Anticommutation bounds for the Kitaev–Γ model on a 12-site fragment of the simple cubic lattice

With Pauli matrices X, Y, Z on 12 sites, H is the sum of
−3XᵢXⱼ − YᵢZⱼ − ZᵢYⱼ on i–j = 1–2, 3–4, 5–7, 8–9, 10–12
−3YᵢYⱼ − XᵢZⱼ − ZᵢXⱼ on i–j = 2–7, 3–10, 4–12, 6–9, 8–11
−3ZᵢZⱼ − XᵢYⱼ − YᵢXⱼ on i–j = 1–5, 7–8, 9–10
Bound its lowest eigenvalue E₀.

Bounds, including those on the stars' eigenvalues, are rounded outwards (lower ones down, upper ones up). Percentages come from the printed bounds.

The 39 terms alone give E₀ ≥ −13×3 − 26×1 = −65. If strings P anticommute in pairs, (Σ cP)² = Σ c². Split H into such groups, and add up their minima:
  −3X₁X₂ − 3Z₁Z₅ ≥ −√18
  −Y₁Z₂ − X₂Z₇ ≥ −√2
  −Z₁Y₂ − Y₁X₅ ≥ −√2
  −3X₃X₄ − 3Y₄Y₁₂ ≥ −√18
  −Y₃Z₄ − Z₃X₁₀ ≥ −√2
  −Z₃Y₄ − X₄Z₁₂ ≥ −√2
  −3X₅X₇ − 3Y₂Y₇ − 3Z₇Z₈ ≥ −√27
  −Y₅Z₇ − Z₂X₇ − Y₇X₈ ≥ −√3
  −Z₅Y₇ − X₁Y₅ ≥ −√2
  −3X₈X₉ − 3Y₈Y₁₁ ≥ −√18
  −Y₈Z₉ − 3Y₆Y₉ − X₉Y₁₀ ≥ −√11
  −Z₈Y₉ − X₈Z₁₁ − X₇Y₈ ≥ −√3
  −3X₁₀X₁₂ − 3Y₃Y₁₀ − 3Z₉Z₁₀ ≥ −√27
  −Y₁₀Z₁₂ − X₃Z₁₀ − Y₉X₁₀ ≥ −√3
  −Z₁₀Y₁₂ − Z₄X₁₂ ≥ −√2
  −X₆Z₉ ≥ −1
  −Z₆X₉ ≥ −1
  −Z₈X₁₁ ≥ −1
So E₀ ≥ −3×√18 − 6×√2 − 2×√27 − 3×√3 − √11 − 3×1 ≥ −43.119.

Halving some terms between two groups does better:
  −3X₁X₂ − 3Z₁Z₅ ≥ −√18
  −Y₁Z₂ − X₁Y₅ ≥ −√2
  −Z₁Y₂ − Y₁X₅ ≥ −√2
  −3X₃X₄ − 3Y₄Y₁₂ ≥ −√18
  −Y₃Z₄ − X₄Z₁₂ ≥ −√2
  −Z₃Y₄ − Z₄X₁₂ ≥ −√2
  −3X₅X₇ − 3Y₂Y₇ − 1.5Z₇Z₈ ≥ −4.5
  −Y₅Z₇ − Z₂X₇ − 0.5Y₇X₈ ≥ −1.5
  −Z₅Y₇ − X₂Z₇ − 0.5X₇Y₈ ≥ −1.5
  −1.5X₈X₉ − 3Y₆Y₉ − 1.5Z₉Z₁₀ ≥ −√13.5
  −1.5X₈X₉ − 3Y₈Y₁₁ − 1.5Z₇Z₈ ≥ −√13.5
  −0.5Y₈Z₉ − Z₆X₉ − 0.5Y₉X₁₀ ≥ −√1.5
  −0.5Y₈Z₉ − Z₈X₁₁ − 0.5Y₇X₈ ≥ −√1.5
  −0.5Z₈Y₉ − X₆Z₉ − 0.5X₉Y₁₀ ≥ −√1.5
  −0.5Z₈Y₉ − X₈Z₁₁ − 0.5X₇Y₈ ≥ −√1.5
  −3X₁₀X₁₂ − 3Y₃Y₁₀ − 1.5Z₉Z₁₀ ≥ −4.5
  −Y₁₀Z₁₂ − X₃Z₁₀ − 0.5Y₉X₁₀ ≥ −1.5
  −Z₁₀Y₁₂ − Z₃X₁₀ − 0.5X₉Y₁₀ ≥ −1.5
So E₀ ≥ −2×√18 − 4×√2 − 2×4.5 − 4×1.5 − 2×√13.5 − 4×√1.5 ≥ −41.390.

Or split H into stars, each with half of each of one site's bonds. Their lowest eigenvalues are at least −3.373 for {1…5,12}, −2.5 for {6,11} and −4.202 for {7,8,9,10}, so E₀ ≥ −42.046.

From above, take a stabilizer state with X₁X₂ = Y₁Z₂ = X₅X₇ = Y₅Z₇ = Y₃Y₁₀ = X₃Z₁₀ = Y₄Y₁₂ = X₄Z₁₂ = Y₆Y₉ = X₆Z₉ = Y₈Y₁₁ = X₈Z₁₁ = +1. Then Z₁Y₂ = X₁X₂·Y₁Z₂ = +1, Z₅Y₇ = X₅X₇·Y₅Z₇ = +1, Z₃X₁₀ = Y₃Y₁₀·X₃Z₁₀ = +1, Z₄X₁₂ = Y₄Y₁₂·X₄Z₁₂ = +1, Z₆X₉ = Y₆Y₉·X₆Z₉ = +1 and Z₈X₁₁ = Y₈Y₁₁·X₈Z₁₁ = +1. The other 21 terms average 0, as each anticommutes with one of these (X₃X₄ with Y₃Y₁₀, Y₃Z₄ with X₃Z₁₀, Z₃Y₄ with Y₃Y₁₀, X₈X₉ with Y₆Y₉, Y₈Z₉ with Y₆Y₉, Z₈Y₉ with X₆Z₉, X₁₀X₁₂ with Y₃Y₁₀, Y₁₀Z₁₂ with X₃Z₁₀, …). So E₀ ≤ −6×3 − 12×1 = −30.

A Lanczos vector on 4096 states certifies E₀ ≤ −37.88070. Relative to that upper bound, the groups are 9.3% off, the stars 11% and the stabilizer state 21%. A moment bound minimizes ⟨H⟩ requiring only ⟨O†O⟩ ≥ 0, for O in the span of 1 and:
  the 36 single Paulis (594 moments after symmetry, 0.1 s): E₀ ≥ −63.362, 67% off
  the 39 terms, knowing only which anticommute (Lovász): E₀ ≥ −41.368, 9.2% off
  the terms, with their true products (624 moments, 0.1 s): E₀ ≥ −40.323, 6.4% off

Uncertified means of each type of term:
term | Lovász | last relaxation | a ground state
XX | 0.629 | 0.607 | 0.569
YZ | 0.629 | 0.586 | 0.533
ZY | 0.629 | 0.609 | 0.565
YY | 0.737 | 0.714 | 0.709
XZ | 0.737 | 0.710 | 0.698
ZX | 0.737 | 0.699 | 0.684
ZZ | 0.480 | 0.502 | 0.456
XY | 0.480 | 0.499 | 0.365
YX | 0.480 | 0.488 | 0.366